Weighted clusters for the spin-1 bilinear-biquadratic model on the Lieb lattice, b = 0.2

Spins 1 sit on the infinite Lieb lattice (a square lattice with an extra site on every bond). Its 2D cell has three sites (A, B1, B2), and B1(0,1) is B1 shifted by (0,1) cells. Each cell's four bonds are equivalent, with J = 1: A–B1, A–B1(0,1), A–B2, A–B2(1,0).
H = Σ J [Sᵢ·Sⱼ + b (Sᵢ·Sⱼ)²] counts each bond once, with b = 0.2 and ħ = 1. Bound the ground-state energy per site, e.

Bounds are rounded outwards (lower ones down, upper ones up). Unless stated otherwise, gaps and percentages come from the printed numbers.

Let c be the mean of ⟨S·S⟩ over the bonds and q that of ⟨(S·S)²⟩ over the bonds. Then e = (4/3)c + (4/15)q. One bond has S·S = −2, −1, 1 at total spin 0, 1, 2, with levels −1.2, −0.8, 1.2. Term by term, e ≥ −(4/3) × 1.2 = −1.6000.

Any state bounds e from above. These repeat a unit along the given cell vectors, perhaps with commuting or disjoint gates on top, so that interval arithmetic can evaluate them on the infinite lattice.
optimized unit | repeated by | e ≤
three unentangled spins | (1,0) (0,1) | −0.8 + 10⁻⁶
one 10-site and one 8-site cluster | (2,0) (0,3) | −0.9524
one 10-site and one 8-site cluster joined by four 3-site and one 2-site gate | (2,0) (0,3) | −1.0249

For Anderson's cluster bound, spread one cell's total couplings, 4 for c and 0.8 for q, over the matching terms in a cluster, to make an operator W. Averaged over its symmetry copies, ⟨W⟩ = 3e in the ground state, so e ≥ λ/3 for its lowest eigenvalue λ. The weights can be tuned, and other terms added with weights that cancel over equivalent places, since neither changes that average. These are six of 28 clusters tried with tuned weights, each the best trade-off of bound and simplicity in its size range, except V, picked as a weaker contrast:
I, A with three of its four neighbours: A, B1, B2, B2(1,0)
II, A with its four neighbours: A, B1, B2, B1(0,1), B2(1,0)
III, A with its four neighbours and two further sites: A, B1, B1(0,1), B2, B2(1,0), A(1,0), A(−1,0)
IV, B1 with its two neighbours and five further sites: B1, A(0,−1), A, B1(0,−1), B2(0,−1), B2(1,−1), B2, B2(1,0)
V, an octagon: A, B1, A(0,−1), B2(0,−1), A(−1,−1), B1(−1,0), A(−1,0), B2
VI, B1 with its two neighbours and seven further sites: B1, A(0,−1), A, B1(0,−1), B2(0,−1), B2(1,−1), B1(0,1), B2, B2(1,0), A(0,−2)

The table has certified lower bounds on e, with the number of free weights in brackets. The gap is from a row's best bound to the best trial state's energy, relative to 1.3805, that state's depth below the infinite-temperature energy 16/45.
cluster | sites | bonds | equal weights | tuned weights | added pair terms | added four-site terms | gap | seconds
I | 4 | 3 | −1.1516 | −1.1516 (2) | none free | none free | 9.2% | <0.1
II | 5 | 4 | −1.0667 | none free | none free | none free | 3.0% | <0.1
III | 7 | 6 | −1.1503 | −1.0655 (4) | −1.0650 (6) | −1.0649 (8) | 2.9% | 0.9
IV | 8 | 7 | −1.0896 | −1.0639 (8) | −1.0529 (18) | −1.0527 (47) | 2.0% | 33
V | 8 | 8 | −1.2651 | none free | none free | none free | 17% | <0.1
VI | 10 | 9 | −1.0835 | −1.0545 (12) | −1.0392 (36) | not run | 1.0% | 72
On VI, tuned weights close 49% of the gap from −1.0835 and added pair terms 26%. The 7 sites of III beat the 8 of V by 0.2002.

Number the sites of VI from 1 to 10. Each row's terms share its weight evenly.
for | terms | equal weight | mean in a ground state of that W | tuned weight
c | 1–2 | 4/9 | −1.168 | 0.6
c | 1–3 | 4/9 | −1.163 | 0.53
c | 2–4 | 4/9 | −1.121 | 0.51
c | 2–5, 2–6 | 8/9 | −1.267 | 1.01
c | 3–7 | 4/9 | −1.253 | 0.43
c | 3–8, 3–9 | 8/9 | −1.253 | 0.87
c | 4–10 | 4/9 | −1.643 | 0.05
q | 1–2 | 4/45 | 2.114 | 0.1
q | 1–3 | 4/45 | 2.110 | 0.08
q | 2–4 | 4/45 | 2.045 | 0.11
q | 2–5, 2–6 | 8/45 | 2.239 | 0.21
q | 3–7 | 4/45 | 2.223 | 0.09
q | 3–8, 3–9 | 8/45 | 2.223 | 0.18
q | 4–10 | 4/45 | 2.956 | 0.03
Equal weights let c be −1.643 on 4–10 but −1.121 on the equivalent 2–4. Tuning gives these two terms the weights 0.050 and 0.51, and both means become −1.229 in a mixture of the tuned W's lowest states. For total Sᶻ = 2, 3, 4, 5, 6, W's lowest levels are −3.1634, −3.1634, −3.1634, −3.1546, −3.0925, and no other sector goes below the least of them. With these rounded weights, interval Cholesky factorization proves W ≥ −3.1635, so e ≥ −1.0545.

That optimum still tells apart operators that the lattice makes equivalent. Added terms equalize the sets (a), (b) and (c) in turn, each the best of up to four tried, using eight of the 24 further free weights.
set | added terms | mean just before its turn | weight
(a) | S·S on 2–8, 2–9 | −0.772 | −0.002
(a) | S·S on 3–5, 3–6 | −0.782 | 0.003
(a) | S·S on 5–10, 6–10 | −1.132 | −0.001
(b) | S·S on 1–4 | 0.944 | −0.156
(b) | S·S on 1–7 | 0.933 | −0.149
(b) | S·S on 5–6 | 0.994 | 0.149
(b) | S·S on 8–9 | 0.994 | 0.156
(c) | S·S on 1–5, 1–6 | 0.936 | −0.306
(c) | S·S on 1–8, 1–9 | 0.939 | −0.301
(c) | S·S on 4–5, 4–6 | 0.941 | 0.295
(c) | S·S on 7–8, 7–9 | 0.982 | 0.312
The 14 earlier weights are now 0.696, 0.734, 0.417, 0.833, 0.442, 0.875, 0.003, 0.163, 0.169, 0.078, 0.153, 0.081, 0.155, 0.001. With this rounding, W ≥ −3.1218, so e ≥ −1.0406, a gain of 0.0139. With unrounded weights, the three steps bring 36%, 38% and 26% of the gain. The table's −1.0392 comes from a separate certificate, with all 36 free weights tuned to seven decimals.

The best lower bound is the table's entry for VI with added pair terms, whose certificate isn't printed. So −1.0392 ≤ e ≤ −1.0249, which is 0.2249 to 0.2392 below the unentangled state's −0.8. Diagonalizing 12 sites with periods (2,0) (0,2) gives an uncertified −1.0414, which the lower bound rules out for the infinite lattice.
uncertified mean | optimum of cluster VI | best trial state | difference × coefficient in e
c | −1.2138 | −1.1995 | 0.0191
q | 2.1723 | 2.1538 | −0.0049
The last column adds up to 0.0142, which differs from cluster VI's gap of 0.0143 owing to rounding.

Retuning cluster IV, without added terms, at other values of b gives these bounds, beside its uncertified means:
b | e ≥ | c | q
−0.4 | −2.9056 | −1.23 | 2.37
−0.2 | −2.2785 | −1.24 | 2.33
0 | −1.6629 | −1.25 | 2.28
0.4 | −0.4890 | −1.21 | 2.10
0.6 | 0.0055 | −0.83 | 1.39
1 | 0.6666 | −0.64 | 1.14
Used as a trial state at another b, the original ground state has energy e + ((4/3)q)(b − 0.2), which can't be below that row's bound. Since e ≤ −1.0249, b = 0.4 gives q ≥ (−0.4890 + 1.0249)/(4/15) ≥ 2.009 and b = −0.2 gives q ≤ (−2.2785 + 1.0249)/(−8/15) ≤ 2.351.